Ising model on the NbO net, with J₁, J₃ and J₄′

The infinite NbO net consists of the integer points (x, y, z) with one or two odd coordinates, with metric R² = x² + y² + z². Each site has a spin σ = ±1, and H = Σ J σᵢσⱼ, counting each pair once, with couplings labelled by symmetry class.

class | R² | example | pairs per site
1 | 1 | (1,0,0) to (1,1,0) | 2
3 | 3 | (1,1,0) to (0,0,1) | 4
4′ | 4 | (−1,0,0) to (1,0,0), no site at its midpoint | 1

Bound the ground-state energy per site, E₀, for (J₁, J₃, J₄′) = (4, −1, 2), (−6, 1, 1), (6, −1, 1), (−4, 1, 1) and (5, −1, 1).

With spatial averages C = ⟨σᵢσⱼ⟩, the energy per site is E = 2J₁C₁ + 4J₃C₃ + J₄′C₄′. An inequality that holds in every state of a small cluster can be averaged over all the cluster's symmetry images. That makes it a linear constraint on these moments in any configuration, periodic or not. Below, a, b, c, … are the values on a cluster's sites, in order, and brackets give the classes of their pairs. Each step adds a constraint that the last optimum violates, and minimizes E again. The steps were picked from a wider search, with the final certificate known.

For (4, −1, 2), E = 8C₁ − 4C₃ + 2C₄′. Term by term, E ≥ −14 at the moments (C₁, C₃, C₄′) = (−1, 1, −1).
On the triangle a (−1,0,0), b (1,0,0), c (0,1,1) [ac, bc in class 3; ab in 4′], ⟨(a+b−c)²⟩ = 3 − 4C₃ + 2C₄′ ≥ 1, as the sum is odd, so L₁ = 1 − 2C₃ + C₄′ ≥ 0. It was −2 at the last optimum; now linear programming gives E ≥ −10 at (−1, 1, 1).
On the tetrahedron a (1,0,1), b (0,1,0), c (1,1,0), d (1,0,0) [bc, cd, da in 1; ab in 3], one of a = b, b ≠ c, c ≠ d, d ≠ a must fail. Their failure rates obey (1 − C₃)/2 + 3(1 + C₁)/2 ≥ 1, or L₂ = 2 + 3C₁ − C₃ ≥ 0. It was −2; now E ≥ −22/3 at (−2/3, 0, −1).
On a (0,1,0), b (−1,1,0), c (−1,0,0), d (1,0,0), e (1,1,0) [ab, bc, de, ea in 1; cd in 4′], one of a ≠ b, b ≠ c, c ≠ d, d ≠ e, e ≠ a must fail. Their failure rates obey 4(1 + C₁)/2 + (1 + C₄′)/2 ≥ 1, or L₃ = 3 + 4C₁ + C₄′ ≥ 0. It was −2/3; now E ≥ −34/5 at (−3/5, 1/5, −3/5).
On a (−1,0,0), b (1,0,0), c (−1,1,0), d (0,1,0), e (1,1,0), f (0,0,1), g (0,1,1), add these lines, whose means follow the arrows:
  3(ac + be + cd + de) + 2(dg + fg) → 16C₁
  −2(ag + bg) → −4C₃
  2ab → 2C₄′
  2df + ad + bd − 2(af + bf) → 0, in a further class 2, with R² = 2
Over 2⁷ states the least sum is −10, so L₄ = 5 + 8C₁ − 2C₃ + C₄′ ≥ 0. It was −4/5; now E ≥ −6 at (−1/2, 1/2, 0).
The certificate is E + 6 = L₁ + L₄, in which no term is negative. From above, a search of periodic cells suggests σ = −1 only at (1,0,0), (0,1,0), (3,1,0), (1,2,0), (0,0,1), (2,0,1), (2,1,1), (1,2,1), (0,3,1), (0,1,2), (1,1,2), (1,0,3), with periods (2,2,2), (2,−2,2), (−2,2,2) (24-site cell). Per cell 36 of 48, 48 of 96 and 24 of 24 pairs are antiparallel, and the moments are (−1/2, 0, −1), so E₀ = −6.
Relative to the ordering energy (a uniformly random configuration’s energy minus this one’s), 6, the gap went 133%, 67%, 22%, 13%, 0, and dropping one constraint reopens it to 33% (L₁) or 13% (L₄). The simpler choice of σ = +1 only where x + z ≡ 0 mod 2 (3-site cell) has moments (−1/3, 1, 1), so the certificate's nonzero term is L₄ = 4/3, and it lies 4/3 above the lower bound.

For (−6, 1, 1), E = −12C₁ + 4C₃ + C₄′. With L₁ to L₄, E ≥ −17 at (1, −1, −1).
On the sites of L₁, (a+b+c)² ≥ 1 gives L₅ = 1 + 2C₃ + C₄′ ≥ 0. It was −2; now E ≥ −15 at (1, −1, 1).
On the tetrahedron a (0,1,0), b (1,1,0), c (1,0,0), d (1,0,1) [ab, bc, cd in 1; da in 3], one of a = b, b = c, c = d, d ≠ a must fail. Their failure rates obey 3(1 − C₁)/2 + (1 + C₃)/2 ≥ 1, or L₆ = 2 − 3C₁ + C₃ ≥ 0. It was −2; now E ≥ −9 at (2/3, 0, −1).
On a (1,0,0), b (1,1,0), c (0,1,0), d (−1,1,0), e (−1,0,0) [ab, bc, cd, de in 1; ea in 4′], one of a = b, b = c, c = d, d = e, e ≠ a must fail. Their failure rates obey 4(1 − C₁)/2 + (1 + C₄′)/2 ≥ 1, or L₇ = 3 − 4C₁ + C₄′ ≥ 0. It was −2/3; now E ≥ −43/5 at (3/5, −1/5, −3/5).
On (1,0,0), (0,1,0), (1,1,0) [ac, bc in 1; ab in 2], (a+b−c)² ≥ 1 gives 1 − 2C₁ + C₂ ≥ 0. On a (−1,0,0), b (1,0,0), c (0,1,0), d (0,0,1), e (0,1,1) [ce, de in 1; ac, ad, bc, bd, cd in 2; ae, be in 3; ab in 4′], ⟨(a+b−c−d+e)²⟩ = 5 − 4C₁ + 4C₃ + 2C₄′ − 6C₂ ≥ 1, so 2 − 2C₁ + 2C₃ + C₄′ − 3C₂ ≥ 0. Adding these two with weights 3 and 1 cancels C₂ and leaves L₈ = 5 − 8C₁ + 2C₃ + C₄′ ≥ 0. It was −4/5; now E ≥ −8 at (1/2, −1/2, 0).
On a (0,0,−1), b (0,−1,0), c (−1,0,0), d (1,0,0), e (0,1,0), f (1,1,0), g (0,0,1), k (1,0,1), l (0,1,1), add:
  −8(df + dk + ef + el + gk + gl) → −48C₁
  3(af + bk + cl + dl + ek + fg) → 18C₃
  ag + be + cd → 3C₄′
  3(de + dg + eg) + ab + ac + bc − 2(ad + ae + bd + bg + ce + cg) → 0, in class 2
Over 2⁹ states the least sum is −31, so L₉ = 31 − 48C₁ + 18C₃ + 3C₄′ ≥ 0. It was −2; now E ≥ −23/3 at (2/3, 0, 1/3).
The certificate is E + 23/3 = (1/2)L₈ + (1/6)L₉. Take σ = −1 only where z ≡ 0, 1 mod 4 (12-site cell). Per cell 4 of 24, 24 of 48 and 4 of 12 pairs are antiparallel, which matches the optimum, so E₀ = −23/3.
Relative to the ordering energy, 23/3, the gap went 122%, 96%, 17%, 12%, 4.3%, 0, and dropping one constraint reopens it to 2.9% (L₈) or 4.3% (L₉). For general couplings the multipliers are −2J₁ − 8J₃ − 4J₄′ on L₆, (J₄′ − J₁ − 6J₃)/2 on L₈ and (J₁ + 6J₃ + J₄′)/6 on L₉. Varying J₃ alone, the proof holds for 5/6 ≤ J₃ ≤ 1. Below 5/6 the structure is beaten by σ = +1 everywhere, with moments (1, 1, 1).

For (6, −1, 1), E = 12C₁ − 4C₃ + C₄′. With L₁ to L₉, E ≥ −8 at (−1/2, 1/2, 0).
On the sites of L₉, add:
  8(df + dk + ef + el + gk + gl) → 48C₁
  −3(af + bk + cl + dl + ek + fg) → −18C₃
  ag + be + cd → 3C₄′
  3(de + dg + eg) + ab + ac + bc − 2(ad + ae + bd + bg + ce + cg) → 0, in class 2
Over 2⁹ states the least sum is −31, so L₁₀ = 31 + 48C₁ − 18C₃ + 3C₄′ ≥ 0. It was −2; now E ≥ −23/3 at (−2/3, 0, 1/3).
The certificate is E + 23/3 = (1/2)L₄ + (1/6)L₁₀. Take σ = −1 only where 2x + 2y + z ≡ 0, 1 mod 4 (12-site cell). Per cell 20 of 24, 24 of 48 and 4 of 12 pairs are antiparallel, which matches the optimum, so E₀ = −23/3.
Relative to the ordering energy, 23/3, the gap went 4.3%, 0, and dropping one constraint reopens it to 2.9% (L₄) or 4.3% (L₁₀). For general couplings the multipliers are 2J₁ + 8J₃ − 4J₄′ on L₂, (J₁ + 6J₃ + J₄′)/2 on L₄ and (J₄′ − J₁ − 6J₃)/6 on L₁₀. Varying J₃ alone, the proof holds for −1 ≤ J₃ ≤ −5/6. Above −5/6 the structure is beaten by σ = −1 only where x + y + z ≡ 0 mod 2 (6-site cell), with moments (−1, −1, 1).

For (−4, 1, 1), E = −8C₁ + 4C₃ + C₄′. With L₁ to L₁₀, E ≥ −17/3 at (1/2, −1/3, −1/3).
The certificate is E + 17/3 = (1/2)L₅ + (1/6)L₉. Take σ = −1 only where y ≡ 0 mod 2 (6-site cell). Per cell 4 of 12, 24 of 24 and 0 of 6 pairs are antiparallel, and the moments are (1/3, −1, 1), so E₀ = −17/3.
Relative to the ordering energy, 17/3, dropping one constraint reopens the gap to 18% (L₅) or 5.9% (L₉). The simpler choice of σ = +1 everywhere has moments (1, 1, 1), so the certificate's nonzero terms are L₅ = 4 and L₉ = 4, and it lies (1/2)·4 + (1/6)·4 = 8/3 above the lower bound.

For (5, −1, 1), E = 10C₁ − 4C₃ + C₄′. With L₁ to L₁₀, E ≥ −20/3 at (−1/2, 1/3, −1/3).
On a (0,0,−1), b (1,0,−1), c (0,−1,0), d (1,−1,0), e (2,−1,0), f (1,0,0), g (0,1,0), k (1,1,0), l (2,1,0), m (0,0,1), o (1,0,1), p (2,0,1), add:
  12bf + 9(df + fk) + 6fo + 4(mo + op) + 2(ab + cd + de + gk + kl) → 54C₁
  −(ad + ak) − 2(bc + bg + co + dm + dp + eo + go + km + kp + lo) → −22C₃
  2(am + cg + el) → 6C₄′
  6(bd + bk) − 2(ac + ag + cm + ep + gm + lp) → 0, in class 2
  2mp − 2dk → 0, in a further class 4, with R² = 4
  2ao − 2bp → 0, in a further class 5, with R² = 5
Over 2¹² states the least sum is −34, so L₁₁ = 17 + 27C₁ − 11C₃ + 3C₄′ ≥ 0. It was −7/6; now E ≥ −19/3 at (−2/3, 0, 1/3).
The certificate is E + 19/3 = (1/3)L₂ + (1/3)L₁₁. Take σ = +1 only where x + z ≡ 0 mod 2 (3-site cell). Per cell 4 of 6, 0 of 12 and 0 of 3 pairs are antiparallel, and the moments are (−1/3, 1, 1), so E₀ = −19/3.
Relative to the ordering energy, 19/3, the gap went 5.3%, 0, and dropping one constraint reopens it to 5.3% (L₁₁). Dropping just L₂ costs nothing.

The searches whose results were kept took 1 s.